Testing second-order perturbation theory for a Coulomb-plus-cubic potential in two dimensions

(a) A particle in two dimensions has H = −∇² + V with V = r³/2 − 10/r (ħ²/2m = 1). E₀ is its lowest energy with angular momentum ℓ = 2. Let C be the energy through second order in P = r³/2. First order is too high and the second-order term is negative, which suggests E₀ ≥ C. Prove or refute this.
(b) As in (a), with V = r³/2 − 15/r.

Bounds are rounded outwards (lower ones down, upper ones up), and in the proof C is rounded towards E₀. Gaps and percentages come from the rounded numbers as printed.

(a) Writing ψ = r²e^(2iθ)f(r) makes f a radial function in 6 dimensions, with ∇²f = f″ + 5f′/r and weight r⁵.

Without P the state is φ = e^(−2r), at energy −4. Averaging over the normalized φ², ⟨rⁿ⁺¹⟩/⟨rⁿ⟩ = (n + 6)/4, so ⟨r²⟩ = 21/8, ⟨r³⟩ = 21/4, ⟨r⁴⟩ = 189/16, ⟨r⁵⟩ = 945/32, ⟨r⁶⟩ = 10395/128 and ⟨r⁷⟩ = 31185/128. Then the first order is ⟨r³/2⟩ = 21/8. The correction gφ solves −∇²g + 4g′ = 21/8 − r³/2, and matching powers gives g = −r⁴/32 − r³/12 − 7r²/32. The second order is
  ⟨g(P − 21/8)⟩ = ⟨−r⁷/64 − r⁶/24 − 7r⁵/64 + 21r⁴/256 + 7r³/32 + 147r²/256⟩ = −31185/8192 − 3465/1024 − 6615/2048 + 3969/4096 + 147/128 + 3087/2048 = −55671/8192
so C = −4 + 21/8 − 55671/8192 = −66935/8192 < −8.17.

For real W(r), integrating ‖f′ + Wf‖² by parts gives H = A†A + U, with A = d/dr + W and U = V + div W − W², where div W = W′ + 5W/r (it is enough to treat f that vanish near r = 0). As A†A ≥ 0, E₀ ≥ inf U, and a number lies under U if the difference can be written with no negative term. With W = a, U = r³/2 − a² + (5a − 10)/r, and inf U is largest near a = 2.37. For W = 5/2,
  div W = 25/(2r) and W² = 25/4
  U = r³/2 − 25/4 + 5/(2r)
  r(U + 7/2) = r⁴/2 − 11r/4 + 5/2 = r(r − 1)²(r/2 + 1) + (3/2)(r − 5/4)² + 5/32 ≥ 0
so E₀ ≥ −7/2 = −3.5. That exceeds C, so the claim is true here.

Upper bound. The mean energy of any trial state is at least E₀. The state f = e^(−ar) has ⟨rⁿ⁺¹⟩/⟨rⁿ⟩ = (n + 6)/(2a), and kinetic energy a². So ⟨H⟩ = a² + 21/a³ − 4a, which has a minimum near a = 2.64, and a = 5/2 gives E₀ ≤ 25/4 + 168/125 − 10 = −1203/500 < −2.40.

A more flexible state does better. Take f = (1 + 14r/3)φ with φ = e^(−7r/2), so that f′/φ = 7/6 − 49r/3. Averaging over the normalized φ², ⟨rⁿ⁺¹⟩/⟨rⁿ⟩ = (n + 6)/7, so ⟨1/r⟩ = 7/5, ⟨r⟩ = 6/7, ⟨r²⟩ = 6/7, ⟨r³⟩ = 48/49, ⟨r⁴⟩ = 432/343 and ⟨r⁵⟩ = 4320/2401. Then
  norm = ⟨196r²/9 + 28r/3 + 1⟩ = 56/3 + 8 + 1 = 83/3
  kinetic = ⟨2401r²/9 − 343r/9 + 49/36⟩ = 686/3 − 98/3 + 49/36 = 7105/36
  potential = ⟨98r⁵/9 + 14r⁴/3 + r³/2 − 1960r/9 − 280/3 − 10/r⟩ = 960/49 + 288/49 + 24/49 − 560/3 − 280/3 − 14 = −13134/49
and E₀ ≤ (7105/36 − 13134/49)/(83/3) < −2.55.

So −3.50 ≤ E₀ ≤ −2.55, a gap of 14% of the kinetic energy (6.60). Numerically (uncertified) E₀ ≈ −2.604. On the same scale the lower bound misses it by 14%, and the upper bounds −2.40 and −2.55 by 3.1% and 0.82%. C ≈ −8.171 lies below the numerical E₀ by 84% of that scale.

(b) Without P the state is φ = e^(−3r), at energy −9. Averaging over the normalized φ², ⟨rⁿ⁺¹⟩/⟨rⁿ⟩ = (n + 6)/6, so ⟨r²⟩ = 7/6, ⟨r³⟩ = 14/9, ⟨r⁴⟩ = 7/3, ⟨r⁵⟩ = 35/9, ⟨r⁶⟩ = 385/54 and ⟨r⁷⟩ = 385/27. Then the first order is ⟨r³/2⟩ = 7/9. The correction gφ solves −∇²g + 6g′ = 7/9 − r³/2, and matching powers gives g = −r⁴/48 − r³/27 − 7r²/108. The second order is
  ⟨g(P − 7/9)⟩ = ⟨−r⁷/96 − r⁶/54 − 7r⁵/216 + 7r⁴/432 + 7r³/243 + 49r²/972⟩ = −385/2592 − 385/2916 − 245/1944 + 49/1296 + 98/2187 + 343/5832 = −18557/69984
so C = −9 + 7/9 − 18557/69984 < −8.487.

With W = kr + b + a/r, U = r³/2 − k²r² − 2bkr − 2ak − b² + 6k + (−2ab + 5b − 15)/r + (4a − a²)/r², and inf U is largest near a = 0.0805, b = 2.71 and k = 0.455. For W = r/2 + 21/8 + 1/(8r),
  div W = 3 + 105/(8r) + 1/(2r²) and W² = r²/4 + 21r/8 + 449/64 + 21/(32r) + 1/(64r²)
  U = r³/2 − r²/4 − 21r/8 − 257/64 − 81/(32r) + 31/(64r²)
  r²(U + 339/40) = r⁵/2 − r⁴/4 − 21r³/8 + 1427r²/320 − 81r/32 + 31/64 = (r − 1/2)²[(r − 1)²(r/2 + 13/16) + (7/16)(r − 11/7)²] + (9/2240)(r − 5/3)² ≥ 0
so E₀ ≥ −339/40 = −8.475. That exceeds C, so the claim is true here.

Upper bound. The state f = e^(−ar) has ⟨rⁿ⁺¹⟩/⟨rⁿ⟩ = (n + 6)/(2a), and kinetic energy a². So ⟨H⟩ = a² + 21/a³ − 6a, which has a minimum near a = 3.27, and a = 10/3 gives E₀ ≤ 100/9 + 567/1000 − 20 = −74897/9000 < −8.321.

So −8.475 ≤ E₀ ≤ −8.321, a gap of 1.5% of the kinetic energy (10.6). Numerically (uncertified) E₀ ≈ −8.3648. On the same scale the lower bound misses it by 1.0%, and the upper by 0.41%. C ≈ −8.4874 lies below the numerical E₀ by 1.2% of that scale.